The transverse-field Ising model on an 11-site fragment of the body-centred cubic lattice, at Γ = 0.5

With Pauli matrices on 11 sites, H = C − Γ Σ Xᵢ and C = Σ J ZᵢZⱼ over 16 bonds:
J = 1 on 1–3, 1–4, 2–5, 2–6, 3–6, 3–7, 4–6, 4–7, 5–8, 5–9, 6–8, 6–9, 6–10, 7–10, 8–11, 9–11
Bound the lowest energy E₀.

Bounds are rounded outwards (lower ones down, upper ones up), and the values g(b) are rounded down before they are summed. Errors come from the printed bounds.

C is least, −16, in 2 configurations, such as {2,3,4,8,9,10} down. So −16 − 11×0.5 = −21.5 ≤ E₀ ≤ −16. Give each site half of its bonds' energy, of size at most ½Σ|J|. Xᵢ anticommutes with that, so E₀ ≥ −4×√(0.5² + 1²) − 6×√(0.5² + 1.5²) − √(0.5² + 3²) ≥ −17.001.

No off-diagonal element is positive, so E₀ ≥ min Hψ/ψ over configurations, for any ψ > 0 (Barta). Take ψ = r^(C/2) with r = 0.601. If flipping site i raises C by 2bᵢ, then Hψ/ψ = Σ g(bᵢ) with g(b) = −b/2 − 0.5×0.601ᵇ, which is at least −3.024 at b = 6, −2.066 at 4, −1.609 at 3, −1.181 at 2, −0.801 at 1, −0.5 at 0, −0.332 at −1, −0.385 at −2, −0.804 at −3, −1.833 at −4, −7.611 at −6. The worst configuration at each value of C:
C | configurations | down spins of the worst | Hψ/ψ
−16 | 2 | {2,3,4,8,9,10} | g(6) + 6g(3) + 4g(2) ≥ −17.402
−12 | 8 | {1,5,6,7} | g(6) + 4g(3) + 3g(2) + 2g(1) + g(−2) ≥ −14.99
−10 | 32 | {2,3,4,5,8,9,10} | g(6) + 3g(3) + 3g(2) + 2g(1) + g(0) + g(−3) ≥ −14.3
−8 | 48 | {5,6,7} | g(6) + 2g(3) + 2g(2) + 4g(1) + 2g(−2) ≥ −12.578
−6 | 96 | {1,6,7} | g(6) + 3g(3) + 2g(2) + g(0) + 2g(−1) + g(−2) + g(−3) ≥ −12.566
−4 | 216 | {2,3,4,6,8,9,10} | 2g(3) + 2g(2) + 4g(1) + 2g(0) + g(−6) ≥ −17.395
−2 | 384 | {5,6} | g(6) + g(3) + g(2) + 2g(1) + g(0) + 2g(−1) + 2g(−2) + g(−3) ≥ −10.154
0 | 476 | {1,5,7} | 2g(3) + g(2) + 2g(1) + 2g(0) + 2g(−1) + g(−2) + g(−6) ≥ −15.661
2 | 384 | {2…6,8,9,10} | g(3) + 2g(2) + 2g(1) + g(0) + 2g(−1) + g(−2) + g(−3) + g(−6) ≥ −15.537
4 | 216 | {5,7} | 2g(3) + 2g(0) + 4g(−1) + 2g(−2) + g(−6) ≥ −13.927
6 | 96 | {1,7} | g(3) + g(2) + 2g(1) + g(0) + 2g(−2) + 3g(−3) + g(−6) ≥ −15.685
8 | 48 | {2…10} | 2g(2) + 4g(−1) + 2g(−2) + 2g(−3) + g(−6) ≥ −13.679
10 | 32 | {5} | g(3) + g(0) + 2g(−1) + 3g(−2) + 3g(−3) + g(−6) ≥ −13.951
12 | 8 | {1} | g(2) + 2g(−1) + 3g(−2) + 4g(−3) + g(−6) ≥ −13.827
16 | 2 | {} | 4g(−2) + 6g(−3) + g(−6) ≥ −13.975
So Barta's bound is E₀ ≥ −17.402.

The eigenvector certifies −16.52119 ≤ E₀ ≤ −16.52118. It has mean X ≈ 0.19, and weight ≈ 0.90 on the 2 minima of C. Optimized Barta and Rayleigh bounds, with sizes counted after symmetry, and errors from that upper end relative to the 0.52118 that it gains below −16:
  log ψ ∝ C (1 parameter): −17.397 (168%) and −16.366 (30%)
  a weight per bond (5 parameters): −16.950 (82%) and −16.409 (22%)
  + ZᵢZⱼ at distance 2 (13 parameters, 0.1 s): −16.562 (7.8%) and −16.499 (4.3%)
  + all ZᵢZⱼ (21 parameters): −16.544 (4.4%) and −16.507 (2.7%)
  + any function of each bᵢ (27 parameters, 0.2 s): −16.5274 (1.2%) and −16.5188 (0.46%)
Minimizing ⟨H⟩ subject only to ⟨O†O⟩ ≥ 0 needs no enumeration. It gives −16.600 (15%; 68 moments) with O spanned by 1 and single Paulis, −16.600 (15%; 124 moments) with bond ZZ too and −16.52217 (0.19%; 617 moments, 0.6 s) with all bond strings.

The two simple lower bounds at other fields, each retuned:
Γ | anticommutation ≥ | r | Barta ≥ | E₀ ≤
0.25 | −16.26 | 0.531 | −16.52 | −16.13
1 | −19.64 | 0.69 | −19.99 | −18.09
3 | −37.02 | 0.854 | −37.13 | −34.50
10 | −111.32 | 0.9515 | −111.33 | −110.40